Kerr modes with hopping on a square

The a are boson annihilation operators, with no limit on the numbers n = a†a. Enclose the lowest eigenvalue E₀ of
  (a) H = 4a₁†a₁ + 4a₂†a₂ − 4a₃†a₃ + 4a₄†a₄ + a₁†²a₁² + 2a₂†²a₂² + a₃†²a₃² + 2a₄†²a₄² − (3a₁ + 3a₂ + 4a₃ + 3a₄ + a₂†a₁ + a₄†a₁ + 3a₃†a₂ + 3a₄†a₃ + h.c.)
  (b) H = 2a₁†a₁ + 2a₂†a₂ + 2a₃†a₃ + 2a₄†a₄ + a₁†²a₁² + a₂†²a₂² + a₃†²a₃² + a₄†²a₄² − (6a₁ + 6a₂ + 6a₃ + 6a₄ + 6a₂†a₁ + 6a₄†a₁ + 6a₃†a₂ + 6a₄†a₃ + h.c.)
  (c) H = −8a₁†a₁ − 2a₂†a₂ + a₃†a₃ − 2a₄†a₄ + a₁†²a₁² + a₂†²a₂² + a₃†²a₃² + a₄†²a₄² − (6a₁ + 6a₂ + 8a₃ + 6a₄ + a₂†a₁ + a₄†a₁ + 3a₃†a₂ + 3a₄†a₃ + h.c.)
  (d) H = 6a₁†a₁ + 6a₂†a₂ + 6a₃†a₃ + 6a₄†a₄ + a₁†²a₁² + a₂†²a₂² + a₃†²a₃² + a₄†²a₄² − (2a₁ + 2a₂ + 2a₃ + 2a₄ + 6a₂†a₁ + 6a₄†a₁ + 6a₃†a₂ + 6a₄†a₃ + h.c.)

(a) With |A|² = A†A, put each term that changes the n's into a square:
  |a₁ − a₂|² = a₁†a₁ + a₂†a₂ − (a₂†a₁ + h.c.)
  |a₁ − a₄|² = a₁†a₁ + a₄†a₄ − (a₄†a₁ + h.c.)
  (1/2)|3a₂ − 2a₃|² = (9/2)a₂†a₂ + 2a₃†a₃ − (3a₃†a₂ + h.c.)
  (1/5)|3a₃ − 5a₄|² = (9/5)a₃†a₃ + 5a₄†a₄ − (3a₄†a₃ + h.c.)
  3|−1 + a₁|² = 3 + 3a₁†a₁ − (3a₁ + h.c.)
  (3/20)|−5 + 4a₂|² = 15/4 + (12/5)a₂†a₂ − (3a₂ + h.c.)
  2|−2 + a₃|² = 8 + 2a₃†a₃ − (4a₃ + h.c.)
  (1/2)|−3 + 2a₄|² = 9/2 + 2a₄†a₄ − (3a₄ + h.c.)
Since a†²a² = n(n − 1), what is left is −77/4 and a function of each whole number n:
  n₁(n₁ − 1) − n₁ ≥ −1, at n₁ = 1
  2n₂(n₂ − 1) − (39/10)n₂ ≥ −39/10, at n₂ = 1
  n₃(n₃ − 1) − (49/5)n₃ ≥ −29, at n₃ = 5
  2n₄(n₄ − 1) − 4n₄ ≥ −4, at n₄ = 1
The squares are nonnegative, so adding all this gives E₀ ≥ −57.15.

For an upper bound, take coherent states with α = (1, 1.2, 2.2, 1.2), which replace each a and a† by its α. Then ⟨H⟩ = 4 + 4·1.44 − 4·4.84 + 4·1.44 + 1 + 2·2.0736 + 23.4256 + 2·2.0736 − 6 − 6·1.2 − 8·2.2 − 6·1.2 − 2·1.2 − 2·1.2 − 6·2.64 − 6·2.64 = −45.6.

Hence −57.15 ≤ E₀ ≤ −45.6, a gap of 25% of the trial energy's depth below the vacuum (at 0).

(b) Take
  6|a₁ − a₂|² = 6a₁†a₁ + 6a₂†a₂ − (6a₂†a₁ + h.c.)
  6|a₁ − a₄|² = 6a₁†a₁ + 6a₄†a₄ − (6a₄†a₁ + h.c.)
  6|a₂ − a₃|² = 6a₂†a₂ + 6a₃†a₃ − (6a₃†a₂ + h.c.)
  6|a₃ − a₄|² = 6a₃†a₃ + 6a₄†a₄ − (6a₄†a₃ + h.c.)
  2|−3 + a₁|² = 18 + 2a₁†a₁ − (6a₁ + h.c.)
  2|−3 + a₂|² = 18 + 2a₂†a₂ − (6a₂ + h.c.)
  2|−3 + a₃|² = 18 + 2a₃†a₃ − (6a₃ + h.c.)
  2|−3 + a₄|² = 18 + 2a₄†a₄ − (6a₄ + h.c.)
What is left is −72 and
  n₁(n₁ − 1) − 12n₁ ≥ −42, at n₁ = 6
  n₂(n₂ − 1) − 12n₂ ≥ −42, at n₂ = 6
  n₃(n₃ − 1) − 12n₃ ≥ −42, at n₃ = 6
  n₄(n₄ − 1) − 12n₄ ≥ −42, at n₄ = 6
So E₀ ≥ −240.

For an upper bound, take coherent states with α = (2.5, 2.5, 2.5, 2.5). Then ⟨H⟩ = 2·6.25 + 2·6.25 + 2·6.25 + 2·6.25 + 39.0625 + 39.0625 + 39.0625 + 39.0625 − 12·2.5 − 12·2.5 − 12·2.5 − 12·2.5 − 12·6.25 − 12·6.25 − 12·6.25 − 12·6.25 = −213.75.

Hence −240 ≤ E₀ ≤ −213.75, a gap of 12% of the trial energy's depth below the vacuum (at 0).

(c) Take
  |a₁ − a₂|² = a₁†a₁ + a₂†a₂ − (a₂†a₁ + h.c.)
  |a₁ − a₄|² = a₁†a₁ + a₄†a₄ − (a₄†a₁ + h.c.)
  3|a₂ − a₃|² = 3a₂†a₂ + 3a₃†a₃ − (3a₃†a₂ + h.c.)
  3|a₃ − a₄|² = 3a₃†a₃ + 3a₄†a₄ − (3a₄†a₃ + h.c.)
  2|−3 + a₁|² = 18 + 2a₁†a₁ − (6a₁ + h.c.)
  3|−2 + a₂|² = 12 + 3a₂†a₂ − (6a₂ + h.c.)
  4|−2 + a₃|² = 16 + 4a₃†a₃ − (8a₃ + h.c.)
  3|−2 + a₄|² = 12 + 3a₄†a₄ − (6a₄ + h.c.)
What is left is −58 and
  n₁(n₁ − 1) − 12n₁ ≥ −42, at n₁ = 6
  n₂(n₂ − 1) − 9n₂ ≥ −25, at n₂ = 5
  n₃(n₃ − 1) − 9n₃ ≥ −25, at n₃ = 5
  n₄(n₄ − 1) − 9n₄ ≥ −25, at n₄ = 5
So E₀ ≥ −175.

For an upper bound, take coherent states with α = (2.5, 2, 2, 2). Then ⟨H⟩ = −8·6.25 − 2·4 + 4 − 2·4 + 39.0625 + 16 + 16 + 16 − 12·2.5 − 12·2 − 16·2 − 12·2 − 2·5 − 2·5 − 6·4 − 6·4 = −152.9375.

Hence −175 ≤ E₀ ≤ −152.9375, a gap of 14% of the trial energy's depth below the vacuum (at 0).

(d) Take
  6|a₁ − a₂|² = 6a₁†a₁ + 6a₂†a₂ − (6a₂†a₁ + h.c.)
  6|a₁ − a₄|² = 6a₁†a₁ + 6a₄†a₄ − (6a₄†a₁ + h.c.)
  6|a₂ − a₃|² = 6a₂†a₂ + 6a₃†a₃ − (6a₃†a₂ + h.c.)
  6|a₃ − a₄|² = 6a₃†a₃ + 6a₄†a₄ − (6a₄†a₃ + h.c.)
  |−2 + a₁|² = 4 + a₁†a₁ − (2a₁ + h.c.)
  |−2 + a₂|² = 4 + a₂†a₂ − (2a₂ + h.c.)
  |−2 + a₃|² = 4 + a₃†a₃ − (2a₃ + h.c.)
  |−2 + a₄|² = 4 + a₄†a₄ − (2a₄ + h.c.)
What is left is −16 and
  n₁(n₁ − 1) − 7n₁ ≥ −16, at n₁ = 4
  n₂(n₂ − 1) − 7n₂ ≥ −16, at n₂ = 4
  n₃(n₃ − 1) − 7n₃ ≥ −16, at n₃ = 4
  n₄(n₄ − 1) − 7n₄ ≥ −16, at n₄ = 4
So E₀ ≥ −80.

For an upper bound, take coherent states with α = (2, 2, 2, 2). Then ⟨H⟩ = 6·4 + 6·4 + 6·4 + 6·4 + 16 + 16 + 16 + 16 − 4·2 − 4·2 − 4·2 − 4·2 − 12·4 − 12·4 − 12·4 − 12·4 = −64.

Hence −80 ≤ E₀ ≤ −64, a gap of 25% of the trial energy's depth below the vacuum (at 0).